Temple and Schur bounds for Ni₄ as a cubane

All 4 sites are Ni²⁺ (s = 1). H = Σ J Sᵢ·Sⱼ over 6 bonds (model values, cm⁻¹):
J = 11 on 3–4
J = 10 on 1–2, 1–3, 1–4, 2–3
J = 8 on 2–4
Bound E(S), the lowest energy of total spin S, and find the ground state's spin.

Bounds are rounded outwards (lower ones down, upper ones up), and the squared elements w and the terms of Schur's sum are rounded up. Errors and differences come from the printed numbers.

With S(…) summing spins, H is H₀ = 8 S₂·S₄ + 10 S₁·S(2,4) + 10 S(1,2,4)·S₃ plus V = S₃·S₄. If S(2,4) and S(1,2,4) have spins a and b, H₀ has Kambe's levels ε = −a(a+1) + 5 S(S+1) − 36. Also S₃·S₄ ≥ −1×(1 + 1) = −2.

By Weyl, a sector's nth level is at least its nth ε − 2; ρ is this bound for n = 2. Its first Kambe state has ⟨H⟩ = η ≥ E, where each bond of V adds J × projection factors × the dot product of the groups it joins. V's squared elements w to other states follow from 6j symbols, and only nonzero ones are listed. Temple gives E ≥ η − Σw/(ρ − η) if η < ρ. The Schur complement gives E ≥ L if L < ρ and Σ w/(ε − 2 − L) ≤ η − L.

S = 0, 3 multiplets: (a, b) = (2, 1) at ε = −42, (1, 1) at −38, (0, 1) at −36.
  η = −42 + 1×(3/4)×(−2) = −43.5, and ρ = −40.
  To (1, 1) at −38: w < 0.4167
  Temple: E ≥ −43.5 − 0.4167/3.5 ≥ −43.6191.
  Schur: L = −43.6153 works, as 0.4167/3.6153 ≤ 0.11527 ≤ 0.1153.

S = 1, 6 multiplets: (a, b) = (2, 1) at ε = −32, (2, 2) at −32, (1, 0) at −28, (1, 1) at −28, …
  η = −32 + 1×(3/4)×(−1) = −32.75. The lowest ε is degenerate, so Weyl's E ≥ −34 stands.

Diagonalization certifies −43.58488 ≤ E(0) ≤ −43.58487. Errors from that upper end, relative to η − E ≈ −43.5 + 43.58487 = 0.08487, with Schur and Ritz keeping the lowest Kambe states exactly:
  Weyl: ≥ −44 (489%)
  Temple: ≥ −43.6191 (40%)
  1 state: ≥ −43.6153 (36%), ≤ −43.5 (100%)
  2 states: ≥ −43.5860 (1.3%), ≤ −43.5819 (3.5%)
Second-order perturbation theory, −43.5 − 0.4167/4 ≈ −43.6042, is too low by 23% of η − E.

For other spins Weyl gives E(2) ≥ −14 from (2, 1), E(3) ≥ 16 from (2, 2), E(4) ≥ 56 from (2, 3). So S = 0 is lowest, by between −34 + 43.58487 = 9.58487 and −32.75 + 43.58488 = 10.83488 cm⁻¹.